Bazley's bounds for Hooke's atom

Two electrons in ℝ³ have H = ½(p₁² + p₂² + r₁² + r₂²) + V in oscillator units, with V = 0.5/r at distance r. In atomic units that is ω = 4. E is the second level with relative angular momentum 0 (a singlet) and an unexcited centre of mass.

Bounds are rounded outwards (lower ones down, upper ones up). Gaps and other percentages come from the printed numbers.

Write the state as f(r) times the free exp(−r²/4). On f, H = 3 + K + V, and means ⟨…⟩ have the weight r² exp(−r²/2). Here Krᵏ = k rᵏ − k(k + 1) rᵏ⁻², so Kr² = −6 + 2r² and Kr⁴ = −20r² + 4r⁴. ⟨Krᵏ⟩ = 0 and ⟨r⟩ = μ = 2√(2/π) ≈ 1.595769 give ⟨r⁻¹⟩ = (1/2)μ, ⟨r²⟩ = 3, ⟨r³⟩ = 4μ, ⟨r⁴⟩ = 15, ⟨r⁵⟩ = 24μ, ⟨r⁶⟩ = 105, ⟨r⁷⟩ = 192μ, ⟨r⁸⟩ = 945 and ⟨r⁹⟩ = 1920μ.

K has eigenfunctions f₀ = 1, f₁ = 1 − (1/3)r² and f₂ = 1 − (2/3)r² + (1/15)r⁴, at 0, 2 and 4, and ⟨f₁²⟩ = ⟨1 − (2/3)r² + (1/9)r⁴⟩ = 1 − 2 + 5/3 = 2/3 and ⟨f₂²⟩ = ⟨1 − (4/3)r² + (26/45)r⁴ − (4/45)r⁶ + (1/225)r⁸⟩ = 1 − 4 + 26/3 − 28/3 + 21/5 = 8/15. If P projects on the first n, Schwarz's inequality gives Bazley's V ≥ P(PV⁻¹P)⁻¹P. K plus this smaller operator is an n × n matrix with all other levels untouched, so its levels are lower bounds. V⁻¹ = r/0.5 needs
⟨f₀|r|f₀⟩ = ⟨r⟩ = μ
⟨f₀|r|f₁⟩ = ⟨r − (1/3)r³⟩ = μ − (4/3)μ = −(1/3)μ
⟨f₁|r|f₁⟩ = ⟨r − (2/3)r³ + (1/9)r⁵⟩ = μ − (8/3)μ + (8/3)μ = μ
⟨f₀|r|f₂⟩ = ⟨r − (2/3)r³ + (1/15)r⁵⟩ = μ − (8/3)μ + (8/5)μ = −(1/15)μ
⟨f₁|r|f₂⟩ = ⟨r − r³ + (13/45)r⁵ − (1/45)r⁷⟩ = μ − 4μ + (104/15)μ − (64/15)μ = −(1/3)μ
⟨f₂|r|f₂⟩ = ⟨r − (4/3)r³ + (26/45)r⁵ − (4/45)r⁷ + (1/225)r⁹⟩ = μ − (16/3)μ + (208/15)μ − (256/15)μ + (128/15)μ = μ.
Normalized, V⁻¹ ≈ [[3.192, −1.303, −0.2913], [−1.303, 4.787, −1.784], [−0.2913, −1.784, 5.984]], which is inverted before rounding.
For n = 2, inverting and adding K gives [[0.352, 0.096], [0.096, 2.235]], with second eigenvalue 1.2935 + √(0.9415² + 0.096²) ≈ 2.240 < 4, so E − 3 ≥ 2.239.
For n = 3, inverting and adding K gives [[0.367, 0.120, 0.054], [0.120, 2.274, 0.088], [0.054, 0.088, 4.196]], with second eigenvalue 2.277 < 6, so E − 3 ≥ 2.277.

From above, ⟨1/r − (1/3)r⟩ = (1/2)μ − (1/3)μ = (1/6)μ and ⟨1/r − (2/3)r + (1/9)r³⟩ = (1/2)μ − (2/3)μ + (4/9)μ = (5/18)μ give the Ritz matrix [[0.399, 0.163], [0.163, 2.332]], with second eigenvalue 1.3655 + √(0.9665² + 0.163²) ≈ 2.346. Here are the bounds on E − 3, with gaps relative to V's shift of this level, about 0.325.
n | lower | upper | gap
2 | 2.239 | 2.347 | 33%
3 | 2.277 | 2.332 | 17%
4 | 2.291 | 2.329 | 12%
8 | 2.310 | 2.326 | 4.9%
16 | 2.3178 | 2.3251 | 2.2%
32 | 2.3214 | 2.3249 | 1.1%
The last step divides the gap by 2.2/1.1 ≈ 2.0 ≈ 2^1.0, and 96% of the rest is the lower bound's, measured from the middle of the final enclosure. Even functions miss the cusp f′(0)/f(0) = 1/4. Inner projections and Rayleigh–Ritz on 8 powers of r, odd ones included (30 ms), give 2.3247631236 ≤ E − 3 ≤ 2.3247631254. Altogether 5.3247631236 ≤ E ≤ 5.3247631254.